H in a magnetic field of 3 and in a cavity of radius 1, m = −1: a moment bootstrap for the energy, and which identities to add

An electron moves at distance r from a charge 1 fixed at the origin, and at distance ρ from the z axis. A magnetic field of strength 3 is parallel to z. In the symmetric gauge, and with spin left out, it adds 3²/8 times the squared distance from the axis, and 3/2 times the angular momentum about it. A hard wall confines it to r ≤ 1. E is the lowest level with angular momentum −1 about the z axis. In atomic units
  H = −∇²/2 + V, with V = −1/r − 3/2 + 9ρ²/8.
A large variational calculation gives E ≈ 7.0483 (computed). The task is to prove a lower bound without a basis set.

The configurations are 0 ≤ ρ ≤ r ≤ 1. The lowest state is unique and has no nodes beyond those that its symmetry forces, so it is χ times a function of r and ρ, where χ = x − iy. As ∇²χ = 0, ∇²(χf) = χΔf, where Δf = ∇²f + 2∇χ·∇f/χ. Then
  |∇r|² = 1, |∇ρ|² = 1, ∇r·∇ρ = ρ/r, Δr = 4/r, Δρ = 3/ρ.

Let ψ be the lowest state, ⟨X⟩ the mean of X with weight |ψ|², and g = ∇ ln(ψ/χ). For any function f, ⟨f(H − E)⟩ = 0, which after integrating by parts reads
  ⟨f|g|²/2 + f(V − E) − Δf/4⟩ = 0.
For any vector field Y, integrating by parts gives
  ⟨Y·g + div Y/2⟩ = 0,
where div includes the weight |χ|², so that div(h∇v) = ∇h·∇v + hΔv. Here Y and ∇f must stay bounded near the charges, have no jumps, and grow at most like a power, so that no boundary term is left. The bootstrap keeps a few of these identities, forgets that they come from a wave function, and allows any probability distribution of the configuration and of g that satisfies them. The bound is the lowest energy of any allowed distribution. An identity that this distribution already satisfies can't improve it alone. One that it violates may not either, if other distributions tie with it. To prove a bound, add the identities with multipliers, so that f and Y become sums. Completing the square in g gives
  ⟨f(V − E) − Δf/4 + div Y/2 − |Y|²/(2f)⟩ ≤ 0, provided that f ≥ 0.
So if the function in these brackets is nowhere negative with E₀ in place of E, then (E − E₀)⟨f⟩ ≥ 0, and E ≥ E₀. “Proved” means that this was verified rigorously for all configurations by Bernstein subdivision. Proved bounds are rounded down, and the gaps and their percentages come from the bounds and E as printed. Limits are for ε → 0⁺, and a vanishing probability can still add to a mean that is large there. The distributions are rounded, so they meet even the kept identities only to within about 3% of their terms.

Each round scans a list of 16 simple identities for single additions, taking each f with its matching Y. It also looks for groups, by adding all the identities up to some degree and, if they gain, dropping the least useful in turn. It sets aside additions that gain too little, are numerically doubtful, or would bring more than 6 new identities or 17 in all. Of the rest it keeps the one with the largest estimate of ln(old gap/new gap)/(n + 1), even if another has a better bound. Here n is the number of identities added, and the gap is to the computed E. Any other additions shown are picked afterwards, and only if their bounds are worse and don't nearly tie. The tests on the distributions also come afterwards, and play no part in the choice.

Start with (1) and (2):
  (1) f = 1: ⟨|g|²⟩/2 − ⟨1/r⟩ − 3/2 + 9⟨ρ²⟩/8 − E = 0.
  (2) Y = ∇r: ⟨∇r·g⟩ + 2⟨1/r⟩ = 0.
With f = 1 and Y = 2∇r, E ≥ −0.5 is proved, which leaves a gap of 7.5 to the computed E.
The allowed distribution with the lowest energy is about this one (computed), which no wave function has:
  probability 1 at r = 1, ρ = 0 (at the wall, along the axis), with g = −2∇r

Round 1. Some of the candidate identities, tested on this distribution with E = −0.5:
  (3) f = ρ²: ⟨ρ²|g|²⟩/2 − 2 − ⟨ρ²/r⟩ − 3⟨ρ²⟩/2 + 9⟨ρ⁴⟩/8 − E⟨ρ²⟩ = 0.
    Here the left side is 0 − 2.00 + 0 + 0 + 0 + 0 ≈ −2.00.
  (4) Y = ρ²∇r: ⟨ρ²∇r·g⟩ + 3⟨ρ²/r⟩ = 0.
    Here the left side is 0 + 0 ≈ 0.00.
  (5) f = r: ⟨r|g|²⟩/2 − ⟨1/r⟩ − 1 − 3⟨r⟩/2 + 9⟨rρ²⟩/8 − E⟨r⟩ = 0.
    Here the left side is 2.00 − 1.00 − 1.00 − 1.50 + 0 + 0.50 ≈ −1.00.
  (6) Y = r∇r: ⟨r∇r·g⟩ + 5/2 = 0.
    Here the left side is −2.00 + 2.50 ≈ 0.50.
  (7) Y = rρ∇ρ: ⟨rρ∇ρ·g⟩ + 2⟨r⟩ + ⟨ρ²/r⟩/2 = 0.
    Here the left side is 0 + 2.00 + 0 ≈ 2.00.
Adding identities to those kept so far would give (computed):
  (3) and (4): E ≥ 1.5
  (5): E ≥ 3.2
  (6): E ≥ 0.4
  (7): E ≥ 1.3
  (4): no gain (meaning under about 1% of what is left to gain)
Keep (5). With f = 1 − 0.9r and Y = 0.52∇r, E ≥ 3.1 is proved, which leaves a gap of 3.9.

Round 2. Some of the candidate identities:
  (8) Y = ρ∇ρ: ⟨ρ∇ρ·g⟩ + 2 = 0.
  (9) f = r²: ⟨r²|g|²⟩/2 − 5/2 − ⟨r⟩ − 3⟨r²⟩/2 + 9⟨r²ρ²⟩/8 − E⟨r²⟩ = 0.
Adding identities to those kept so far would give (computed):
  (7): E ≥ 3.3
  (8): E ≥ 3.3
  (9): E ≥ 3.8
Keep (9). With f = 1 + 55r − 50r² and Y = 35∇r, E ≥ 3.7 is proved, which leaves a gap of 3.3.
The allowed distribution with the lowest energy is about this one (computed), which no wave function has:
  probability 0.71 at r = 0.53, ρ = 0 (along the axis), with g = −2.17∇r
  probability 0.29 at r = 1, ρ = 0 (at the wall, along the axis), with g = −5.83∇r

Round 3. Some of the candidate identities, tested on this distribution with E = 3.7:
  (6) as above.
    Here the left side is −2.51 + 2.50 ≈ −0.01.
  (10) Y = r²∇r: ⟨r²∇r·g⟩ + 3⟨r⟩ = 0.
    Here the left side is −2.12 + 2.00 ≈ −0.12.
  (8) as above.
    Here the left side is 0 + 2.00 ≈ 2.00.
  (11) Y = r³∇r: ⟨r³∇r·g⟩ + 7⟨r²⟩/2 = 0.
    Here the left side is −1.92 + 1.71 ≈ −0.21.
  (12) f = r³: ⟨r³|g|²⟩/2 − 9⟨r⟩/2 − ⟨r²⟩ − 3⟨r³⟩/2 + 9⟨r³ρ²⟩/8 − E⟨r³⟩ = 0.
    Here the left side is 5.18 − 3.00 − 0.49 − 0.59 + 0 − 1.46 ≈ −0.36.
Adding identities to those kept so far would give (computed):
  (6): no gain
  (10): E ≥ 3.9
  (8), (10), (11) and (12): E ≥ 5.3
Keep (8), (10), (11) and (12). Leaving one of them out would give, for example (computed):
  (8), (10) and (11) alone: E ≥ 4.7
With f = 1 − 3.32r + 7.4r² − 5r³ and Y = (−0.04 + 10.7r² − 10r³)∇r + 0.15ρ∇ρ, E ≥ 5.26 is proved, which leaves a gap of 1.8.
One more round was tried, but did not end in a better proved bound.

With 8 identities, the gap is 24% of the first one.